Free energy of the ternary alloy on the NiAs net

The infinite NiAs net has sites A, B, C and D in each cell (x,y,z). The bonds are A–B, A–B(1,0,0), A–B(0,1,0), A–D(0,0,−1), A–D(1,0,−1), A–D(0,1,−1), B–C, B–C(1,0,0), B–C(0,1,0), C–D, C–D(−1,0,0), C–D(0,−1,0) and their translates, where a bare letter means cell 0. Each site holds an atom a, b or c, at equal chemical potentials. aᵢ is 1 if site i holds a, [ab]ᵢⱼ is 1 if the two sites hold one a and one b, both are otherwise 0, and so on. The Boltzmann weight has a factor (10/11)^([ab]ᵢⱼ) · (2/3)^([ac]ᵢⱼ) · (4/3)^([bc]ᵢⱼ) for each bond. Z sums these weights on a box of N sites with free boundaries. Bound p = lim (ln Z)/N, which is −βf per site.

Bounds are rounded outwards (lower ones down, upper ones up), and the gaps between them come from the printed numbers.

Give the states a, b, c independent probabilities (2/33, 16/33, 5/11) on every site. By Gibbs–Bogoliubov, p is at least any state's entropy plus its mean log weight, here 0.8793 + 0.1763 ln(10/11) + (20/121) ln(2/3) + (160/121) ln(4/3), so p ≥ 1.1758.

Order the sites by z, then y, then x, then letter, and write the weight as a product of one factor W per site, which depends on that site and on a few earlier ones, its shield. Summing over the last site turns its W into a number R(shield), and so on backwards, so each site multiplies Z by between min R and max R. Moving a positive factor from some sites in one W to their translates in another leaves p unchanged, and can make R more even. Each site is numbered 0, and its shield 1, 2, … is the first k of its list, but always includes those before the semicolon, with which it interacts.
A: D(0,1,−1), D(1,0,−1), D(0,0,−1); A(−1,0,0), A(1,−1,0), A(0,−1,0), D(1,−1,0)
B: A, A(−1,0,0), A(0,−1,0); D(−1,0,0), D(1,−1,0), D(0,−1,0), B(−1,0,0)
C: B, D(−1,0,0), B(−1,0,0), D(0,−1,0), B(0,−1,0); D(1,−1,0), B(1,−1,0)
D: C; D(1,−1,0), B, D(−1,0,0), D(0,−1,0), B(1,−1,0), A

With nothing moved, only the sites that interact with site 0 matter.
A: W = (10/11)^([ab]₀₁ + [ab]₀₂ + [ab]₀₃) · (2/3)^([ac]₀₁ + [ac]₀₂ + [ac]₀₃) · (4/3)^([bc]₀₁ + [bc]₀₂ + [bc]₀₃). The 27 sums run from R(aaa) = 1 + 0.7513 + 0.2963 ≈ 2.048 to R(bbb) = 0.7513 + 1 + 2.3704 ≈ 4.122.
B: W = (10/11)^([ab]₀₁ + [ab]₀₂ + [ab]₀₃) · (2/3)^([ac]₀₁ + [ac]₀₂ + [ac]₀₃) · (4/3)^([bc]₀₁ + [bc]₀₂ + [bc]₀₃). The 27 sums run from R(aaa) = 1 + 0.7513 + 0.2963 ≈ 2.048 to R(bbb) = 0.7513 + 1 + 2.3704 ≈ 4.122.
C: W = (10/11)^([ab]₀₁ + [ab]₀₂ + [ab]₀₃ + [ab]₀₄ + [ab]₀₅) · (2/3)^([ac]₀₁ + [ac]₀₂ + [ac]₀₃ + [ac]₀₄ + [ac]₀₅) · (4/3)^([bc]₀₁ + [bc]₀₂ + [bc]₀₃ + [bc]₀₄ + [bc]₀₅). The 243 sums run from R(aaaaa) = 1 + 0.621 + 0.132 = 1.753 to R(bbbbb) = 0.621 + 1 + 4.214 = 5.835.
D: W = (10/11)^([ab]₀₁) · (2/3)^([ac]₀₁) · (4/3)^([bc]₀₁), so R(a) = 1 + 10/11 + 2/3 = 85/33, R(b) = 10/11 + 1 + 4/3 = 107/33, R(c) = 2/3 + 4/3 + 1 = 3.
Hence, rounding outwards, 2.047 × 2.047 × 1.752 × 85/33 ≤ e^(4p) ≤ 4.122 × 4.122 × 5.835 × 107/33, and 0.734 ≤ p ≤ 1.444.

At k = 1, move factors from 1 of A to 0 of D; 2 of A to 0 of D; 1 of B to 0 of A; 2 of B to 0 of A; 3 of B to 0 of A; 1 of C to 0 of B; 3 of C to 0 of B and 5 of C to 0 of B.
A: W = (10/11)^([ab]₀₁ + [ab]₀₂ + [ab]₀₃) · (2/3)^([ac]₀₁ + [ac]₀₂ + [ac]₀₃) · (4/3)^([bc]₀₁ + [bc]₀₂ + [bc]₀₃ − 3a₀ + a₁ + a₂). The 27 sums run from R(bca) = 0.256 + 1.212 + 0.889 = 2.357 to R(bbb) = 0.317 + 1 + 2.370 = 3.687.
B: W = (10/11)^([ab]₀₁ + [ab]₀₂ + [ab]₀₃) · (2/3)^([ac]₀₁ + [ac]₀₂ + [ac]₀₃) · (4/3)^([bc]₀₁ + [bc]₀₂ + [bc]₀₃ − 3a₀ + a₁ + a₂ + a₃). The 27 sums run from R(abc) = 0.341 + 1.616 + 1.185 = 3.142 to R(bbb) = 0.317 + 1 + 2.370 = 3.687.
C: W = (10/11)^([ab]₀₁ + [ab]₀₂ + [ab]₀₃ + [ab]₀₄ + [ab]₀₅) · (2/3)^([ac]₀₁ + [ac]₀₂ + [ac]₀₃ + [ac]₀₄ + [ac]₀₅) · (4/3)^([bc]₀₁ + [bc]₀₂ + [bc]₀₃ + [bc]₀₄ + [bc]₀₅ + a₁ + a₃ + a₅). The 243 sums run from R(babac) = 0.551 + 1.102 + 0.790 = 2.443 to R(bbbbb) = 0.621 + 1 + 4.214 = 5.835.
D: W = (10/11)^([ab]₀₁) · (2/3)^([ac]₀₁) · (4/3)^([bc]₀₁ − 2a₀), so R(a) = 9/16 + 10/11 + 2/3 = 1129/528, R(b) = 45/88 + 1 + 4/3 = 751/264, R(c) = 3/8 + 4/3 + 1 = 65/24.
Hence, rounding outwards, 2.356 × 3.142 × 2.443 × 1129/528 ≤ e^(4p) ≤ 3.688 × 3.688 × 5.835 × 751/264, and 0.913 ≤ p ≤ 1.355.

Next, arbitrary moved factors are optimized for each side separately, the lower one by a local search. The upper bound is then the Markov entropy decomposition, which replaces the entropy per site by that of a site given its shield. Gaps are relative to Δ = p − 0.9566, the gain over uniformly random states, which is 0.255 at the midpoint of the best bounds.
k | shield states | p ≥ | p ≤ | gap/Δ | time
1 | 300 | 1.187 | 1.298 | 44% | 0.2 s
2 | 306 | 1.187 | 1.271 | 33% | 0.2 s
3 | 324 | 1.188 | 1.258 | 27% | 0.2 s
4 | 486 | 1.188 | 1.248 | 24% | 0.3 s
5 | 972 | 1.192 | 1.239 | 18% | 0.6 s
6 | 2,916 | 1.200 | 1.233 | 13% | 2 s
7 | 8,748 | 1.200 | 1.224 | 9.4% | 22 s

The Bethe approximation, 1.2094, is not excluded by the bounds. At k = 4, the upper bound is 1.444 with nothing moved, 1.298 with one-site factors and 1.248 with pairs, as with all factors.

The local distribution that attains the k = 7 upper bound has, uncertified, ⟨[ab]ᵢⱼ⟩ = 0.069, ⟨[ac]ᵢⱼ⟩ = 0.041 and ⟨[bc]ᵢⱼ⟩ = 0.544, against 0.059, 0.055 and 0.441 in the product state. With the weight (4/3)^([bc]ᵢⱼ) changed to w^([bc]ᵢⱼ), w = 1 gives p ≤ 0.851 and w = 16/9 gives p ≤ 1.808. As p is convex in ln w, with slope 3⟨[bc]ᵢⱼ⟩, chords to p ≥ 1.200 prove 0.40 ≤ ⟨[bc]ᵢⱼ⟩ ≤ 0.71, averaged over bonds.